Bound states of a waveguide dead end with one lead

· · · · A → ·
· B C D E · ·
· · F G H I J
· K L M N O P
Q R · S T U ·

A to U are unit squares. The arrow continues its row or column to infinity. With hard walls, bound the eigenvalues λₙ of −∇² below the continuum.

Bounds are rounded outwards (lower ones down, upper ones up). Gaps and binding energies come from the printed numbers.

The lead is 1 wide, so the continuum's edge is π² = 9.869604. Hersch's method gives each shared border its own number p, and adds p∫ψ² over that border to the energy on one side and −p∫ψ² on the other, which changes nothing in total. Each piece then separates into intervals with these Robin coefficients at their ends (∞ at walls), and λ₁ is at least the lowest piece's level. The table gives each interval's two coefficients and its ground state, with rounded constants and coordinates measured within the piece, and adds up the exact levels, each rounded down.

piece | x ends: ground state | y ends: ground state | level ≥
A | (∞, 2.93): sin(2.45x) | (−2.22, ∞): sinh(2.16(1−y)) | 5.98 − 4.68 = 1.30
B | (∞, −2.94): sinh(2.92x) | (∞, ∞): sin(πy) | −8.55 + 9.86 = 1.31
C | (2.94, −0.71): sin(0.286x + 0.097) | (−0.55, ∞): sin(1.11(1−y)) | 0.08 + 1.23 = 1.31
D | (0.71, −0.04): cos(0.722x − 0.78) | (−0.72, ∞): sin(0.891(1−y)) | 0.52 + 0.79 = 1.31
E | (0.04, ∞): sin(1.60(1−x)) | (−1.19, 2.22): sinh(1.11(1−y) + 0.55) | 2.54 − 1.23 = 1.31
F | (∞, −0.7): sin(0.921x) | (0.01, 0.55): cos(0.689y − 0.015) | 0.84 + 0.47 = 1.31
G | (0.7, 0.04): cos(0.782x − 0.73) | (0.11, 0.72): cos(0.839y − 0.13) | 0.61 + 0.70 = 1.31
H | (−0.04, 0.87): cos(0.786x + 0.051) | (−0.11, 1.19): cos(0.830y + 0.13) | 0.61 + 0.68 = 1.29
I | (−0.87, 1.03): sinh(0.837(1−x) + 1.1) | (−0.22, ∞): sin(1.42(1−y)) | −0.71 + 2.00 = 1.29
J | (−1.03, ∞): sinh(0.301(1−x)) | (−0.48, ∞): sin(1.19(1−y)) | −0.10 + 1.40 = 1.30
K | (∞, −2.1): sinh(2.03x) | (2.22, ∞): sin(2.33(1−y)) | −4.12 + 5.43 = 1.31
L | (2.1, −1.15): sinh(1.06x + 0.56) | (∞, −0.01): sin(1.56y) | −1.14 + 2.44 = 1.30
M | (1.15, −0.15): cos(0.784x − 0.97) | (1.2, −0.11): cos(0.833y − 0.96) | 0.61 + 0.69 = 1.30
N | (0.15, 0.47): cos(0.754x − 0.20) | (0.77, 0.11): cos(0.859y − 0.73) | 0.56 + 0.73 = 1.29
O | (−0.47, 1.6): sin(0.523(1−x) + 0.32) | (1.05, 0.22): cos(1.02y − 0.80) | 0.27 + 1.03 = 1.30
P | (−1.6, ∞): sinh(1.43(1−x)) | (∞, 0.48): sin(1.83y) | −2.04 + 3.34 = 1.30
Q | (∞, −2.94): sinh(2.92x) | (∞, ∞): sin(πy) | −8.55 + 9.86 = 1.31
R | (2.94, ∞): sin(2.45(1−x)) | (∞, −2.22): sinh(2.16y) | 5.98 − 4.68 = 1.30
S | (∞, −0.25): sin(1.39x) | (∞, −1.2): sinh(0.790y) | 1.94 − 0.63 = 1.31
T | (0.25, 0.45): cos(0.808x − 0.30) | (∞, −0.77): sin(0.812y) | 0.65 + 0.65 = 1.30
U | (−0.45, ∞): sin(1.22(1−x)) | (∞, −1.05): sinh(0.389y) | 1.47 − 0.16 = 1.31

The lead at A, with p = −2.93, has π² − 2.93² ≥ 1.28. So λ₁ ≥ 1.28.

Cutting off a lead 1.5 widths down with a Robin wall of coefficient κ leaves a tail that costs at least its threshold minus κ². So λₙ is at least the smaller of that and the cut region's n-th level, which finite elements bound by Lehmann–Goerisch. The same functions, with tails that decay at the rate κ, give upper bounds. Binding is the edge minus the upper bound.

n | κ | lower | upper | binding/edge | gap/binding
1 | 2.909 | 1.40037 | 1.40039 | 85.8% | 0.00024%
2 | 2.666 | 2.75967 | 2.75968 | 72.0% | 0.00014%
3 | 2.433 | 3.94619 | 3.94622 | 60.0% | 0.00051%
4 | 2.229 | 4.89723 | 4.89730 | 50.4% | 0.0014%
5 | 2.079 | 5.54440 | 5.54443 | 43.8% | 0.00069%
6 | 1.705 | 6.95914 | 6.95919 | 29.5% | 0.0017%
7 | 1.562 | 7.42820 | 7.42842 | 24.7% | 0.0090%
8 | 1.302 | 8.17352 | 8.17383 | 17.2% | 0.018%
9 | 0.9516 | 8.96353 | 8.96378 | 9.18% | 0.028%
10 | 0.6011 | 9.50770 | 9.50805 | 3.66% | 0.097%

Neumann cuts at the arrows' tails leave level 11 at or above 10.22, so exactly ten levels lie below the edge. The maps give the trial probabilities in percent (uncertified), with the sign of ψ, or ± where both signs matter.

n = 1, with under 1% in the lead:
 ·  ·  ·  · <1  ·  ·
 · <1  1  4  2  ·  ·
 ·  ·  4 17 16  4 <1
 · <1  2 14 20  8  1
<1 <1  ·  2  4  1  ·

n = 2, with under 1% in the lead:
  ·   ·   ·   ·  <1   ·   ·
  ·  <1  −4  −9  −2   ·   ·
  ·   · −10 −17  ±3  +7  +2
  ·  <1  −3  −3 +10 +18  +3
 <1  <1   ·  <1  +5  +4   ·

n = 3, with under 1% in the lead:
  ·   ·   ·   ·  <1   ·   ·
  ·  <1  −1  −6  −5   ·   ·
  ·   ·  ±1  ±4  −8 −11  −4
  ·  <1  +3 +18  +9  −8  −4
 <1  <1   ·  +8 +10  <1   ·

n = 4, with under 1% in the lead:
  ·   ·   ·   ·  <1   ·   ·
  ·  <1  −5  ±3  +8   ·   ·
  ·   · −16  ±7 +18  ±4  −5
  ·  −1  −9  ±3  +4  −9  −7
 <1  <1   ·  <1  <1  −1   ·

n = 5, with under 1% in the lead:
  ·   ·   ·   ·  <1   ·   ·
  ·  <1 +10 +12  +2   ·   ·
  ·   ·  ±4  ±6  −5  −5  −2
  ·  <1  −5 −10  ±7  ±5  −1
 <1  <1   ·  ±1 +15 +10   ·

n = 6, with under 1% in the lead:
  ·   ·   ·   ·  +2   ·   ·
  ·  <1  −1  +5  +9   ·   ·
  ·   ·  −4  ±1  ±6  ±5 +12
  ·  <1  −1  +8 ±10  ±7 +10
 <1  <1   · +13  +5  −1   ·

n = 7, with 1% in the lead:
  ·   ·   ·   ·  +4   ·   ·
  ·  −1 −15  ±4 +12   ·   ·
  ·   ·  ±5  ±2  ±3  −2  −1
  ·  +6 +16  ±4  ±5  +5  <1
 <1  +2   ·  −1  ±3  +8   ·

n = 8, with 1% in the lead:
  ·   ·   ·   ·  −2   ·   ·
  ·  −1  −7  ±1  −3   ·   ·
  ·   ·  −3 +16  ±6  −7  <1
  · −12  −8  ±4  ±2  ±5  +3
 −1  −7   ·  −4  ±2  +5   ·

n = 9, with 6% in the lead:
  ·   ·   ·   · −13   ·   ·
  ·  <1  <1  ±1  −7   ·   ·
  ·   ·  −3  ±4  ±2  −2  +1
  · +19  ±3  ±2  ±1  ±1  +2
 +6 +27   ·  <1  <1  <1   ·

n = 10, with 19% in the lead:
  ·   ·   ·   · +19   ·   ·
  ·  <1  +2  <1  ±4   ·   ·
  ·   ·  −2  ±2  ±7  −5  <1
  ·  +2  −2  +5  +7  +2  +2
 +2  +6   ·  −4  −7  −1   ·